The one-dimensional soft-Coulomb model of Li₂²⁺

Four electrons on a continuous line repel by w(r) = 1/√(r² + 1), in atomic units. Fixed nuclei of charges 3 and 3 at x = −2.5 and 2.5 attract each with v(x) = −3/√((x + 2.5)² + 1) − 3/√((x − 2.5)² + 1). E is the lowest triplet. Nuclear repulsion is not included.

Bounds, including those on v, orbital energies and Onsager's cost, are rounded outwards (lower ones down, upper ones up). Gaps and the percentage recovered come from the printed numbers.

Cutting the line at ±11 with Neumann conditions can only lower E, and v ≥ −0.573 outside. With one, two, three or four electrons out there, their repulsion dropped and the rest bounded as below, the energy is at least −7.650 − 0.573 = −8.223, −5.674 − 2 × 0.573 = −6.820, −2.955 − 3 × 0.573 = −4.674 or −4 × 0.573 = −2.292. So a lower bound for |x| < 11 holds on the whole line, up to −8.223.

At the nuclei, v(2.5) = −3/√26 − 3 = −3.588. Inside the cuts, orbitals 1 to 6 have energies of at least −2.955, −2.934, −2.149, −1.890, −1.506, −1.203. Dropping w gives E ≥ −2 × 2.955 − 2.934 − 2.149 = −10.993.

Onsager: w is positive definite, so the four electrons with countercharges 1.6 and 1.6 at −2.5 and 2.5 have energy ≥ 0, self-terms included. In place of their repulsion, v becomes −1.4/√((x + 2.5)² + 1) − 1.4/√((x − 2.5)² + 1), at a cost of ½(4 + 1.6² + 1.6²)w(0) + 2.56w(5) ≤ 5.063. The new levels inside the cuts give E ≥ −2 × 1.306 − 1.252 − 0.822 − 5.063 = −9.749, recovering 54% of w's effect (about 2.30).

A preliminary trial state gives E ≤ −8.68. Bazley's inequality w ≥ P[P(w + c)⁻¹P]⁻¹P − c holds for any projection P and shift c > 0. If P keeps the orbital products with energy under the cutoff −8.68 + 6c, all others stay at or above −8.68, and a finite matrix gives the bound. Projected singly, the pairs in the orbitals (1,1,2,3), even or odd under exchange, would trade means for harmonic means:
pair | number | ⟨w⟩ | 1/⟨1/(w + 0.1)⟩ − 0.1
(1,1) even | 1 | 0.500 | 0.355
(1,2) odd | 1.5 | 0.501 − 0.284 ≈ 0.217 | 0.210
(1,2) even | 0.5 | 0.501 + 0.284 ≈ 0.785 | 0.736
(1,3) odd | 1.5 | 0.446 − 0.057 ≈ 0.389 | 0.336
(1,3) even | 0.5 | 0.446 + 0.057 ≈ 0.503 | 0.383
(2,3) odd | 1 | 0.437 − 0.039 ≈ 0.398 | 0.332
First order is about −10.993 + 0.500 + 1.5 × 0.217 + 0.5 × 0.785 + 1.5 × 0.389 + 0.5 × 0.503 + 0.398 ≈ −8.542. The cutoff −8.08 keeps 157 triplets and gives −8.706. The best trial state's main configurations in the first eight orbitals have these uncertified weights.
orbitals | energy | in that matrix's lowest state | in the best trial state
(1,1,2,3) | −2 × 2.955 − 2.934 − 2.149 = −10.993 | 0.7216 | 0.7229
(1,2,2,4) | −2.955 − 2 × 2.934 − 1.890 = −10.713 | 0.2074 | 0.2034
(1,1,2,5) | −2 × 2.955 − 2.934 − 1.506 = −10.350 | 0.0393 | 0.0385
(1,1,3,4) | −2 × 2.955 − 2.149 − 1.890 = −9.949 | 0.0071 | 0.0073
(1,2,3,5) | −2.955 − 2.934 − 2.149 − 1.506 = −9.544 | 0.0062 | 0.0072
(1,2,3,3) | −2.955 − 2.934 − 2 × 2.149 = −10.187 | 0.0046 | 0.0042
(1,2,2,6) | −2.955 − 2 × 2.934 − 1.203 = −10.026 | 0.0035 | 0.0035
all others | – | 0.0103 | 0.0130

Rayleigh–Ritz with walls at ±11 gives upper bounds, and gaps are relative to w's effect, 2.30.
c | cutoff | Neumann states | lower | upper | gap | time
0.1 | −8.08 | 157 | −8.706 | −8.688 | 0.78% | 80 ms
0.3 | −6.88 | 533 | −8.6962 | −8.6907 | 0.24% | 0.21 s
0.5 | −5.68 | 1381 | −8.6936 | −8.6913 | 0.10% | 1.1 s
With fewer states, Neumann cuts at ±4 give −8.985 inside but only −10.047 outside, and walls there give −8.230. Neumann cuts at ±7 give −8.698 inside and −8.615 outside, and walls there give −8.689. Altogether −8.6936 ≤ E ≤ −8.6913.

Moving the two nuclei gives:
distance | nuclear repulsion | that plus E
4 | 9w(4) = 2.1828 | [−6.9095, −6.9042]
4.5 | 9w(4.5) = 1.9524 | [−6.9215, −6.9161]
5 | 9w(5) = 1.76505 | [−6.9286, −6.9262]
5.5 | 9w(5.5) = 1.6100 | [−6.9396, −6.9340]
6.5 | 9w(6.5) = 1.3685 | [−6.9545, −6.9483]
The total falls at each step outwards.